Ground-state phase diagram of the Ising model on the honeycomb lattice

The infinite honeycomb lattice consists of the integer points (x, y) with x − y not divisible by 3, with metric R² = x² + xy + y². Each site has a spin σ = ±1, and H = Σ J σᵢσⱼ, counting each pair once, with couplings labelled by symmetry class.

class | R² | example | pairs per site
1 | 1 | (1,0) to (0,1) | 3/2
5 | 9 | (−2,0) to (1,0) | 3

Bound the ground-state energy per site, E₀, for all real J₁ and J₅.

With spatial averages C = ⟨σᵢσⱼ⟩, the energy per site is E = (3/2)J₁C₁ + 3J₅C₅. An inequality that holds in every state of a small cluster can be averaged over all the cluster's symmetry images. That makes it a linear constraint on these moments in any configuration, periodic or not. Below, a, b, c, … are the values on a cluster's sites, in order, and brackets give the classes of their pairs.

On the equilateral triangle a (0,1), b (3,1), c (0,4) [all pairs in class 5], ⟨(a+b+c)²⟩ = 3 + 6C₅ ≥ 1, as the sum is odd, so L₁ = 1 + 3C₅ ≥ 0.
On the 5-site cluster a (−1,0), b (−1,1), c (0,1), d (1,0), e (2,0) [ab, bc, cd, de in class 1; ea in 5], one of a = b, b = c, c = d, d = e, e ≠ a must fail. Their failure rates obey 4(1 − C₁)/2 + (1 + C₅)/2 ≥ 1, or L₂ = 3 − 4C₁ + C₅ ≥ 0.
On a (0,1), b (1,0), c (2,0), d (−1,0), e (−1,1) [ab, bc, de, ea in 1; cd in 5], one of a ≠ b, b ≠ c, c ≠ d, d ≠ e, e ≠ a must fail. Their failure rates obey 4(1 + C₁)/2 + (1 + C₅)/2 ≥ 1, or L₃ = 3 + 4C₁ + C₅ ≥ 0.

These, with the obvious 1 − C₅ ≥ 0, enclose a polygon with 4 vertices. As E is linear, its least value at a vertex bounds E₀ from below.

vertex | k with Lₖ = 0 | C₁ | C₅ | E
I | 2 | 1 | 1 | (3J₁ + 6J₅)/2
II | 3 | −1 | 1 | (6J₅ − 3J₁)/2
III | 1, 2 | 2/3 | −1/3 | J₁ − J₅
IV | 1, 3 | −2/3 | −1/3 | −J₁ − J₅

Periodic structures realize these:
I: σ = +1 everywhere.
II: σ = −1 only where x − y ≡ 2 mod 3 (2-site cell).
III: σ = −1 only where x − y ≡ 1, 2, 4, 5 mod 12 (8-site cell).
IV: σ = −1 only where x − y ≡ 1, 4, 8, 11 mod 12 (8-site cell).

As all 4 are realized, the bound is always exact. A realized vertex is a ground state wherever no adjacent vertex (in brackets) is lower:
I: J₁ ≤ 0 (II), J₁ + 8J₅ ≤ 0 (III).
II: J₁ ≥ 0 (I), J₁ ≥ 8J₅ (IV).
III: J₁ + 8J₅ ≥ 0 (I), J₁ ≤ 0 (IV).
IV: 8J₅ ≥ J₁ (II), J₁ ≥ 0 (III).

The last table starts from the box in which each moment has its own range, and admits the Lₖ by cluster size. It counts the region's vertices and those that a structure realizes. The searches whose results were kept took 0.4 s.

inequalities | vertices | realized | relative area
none | 4 | 2 | 1.80
up to 3 sites | 4 | 2 | 1.20
up to 5 sites | 4 | 4 | 1.00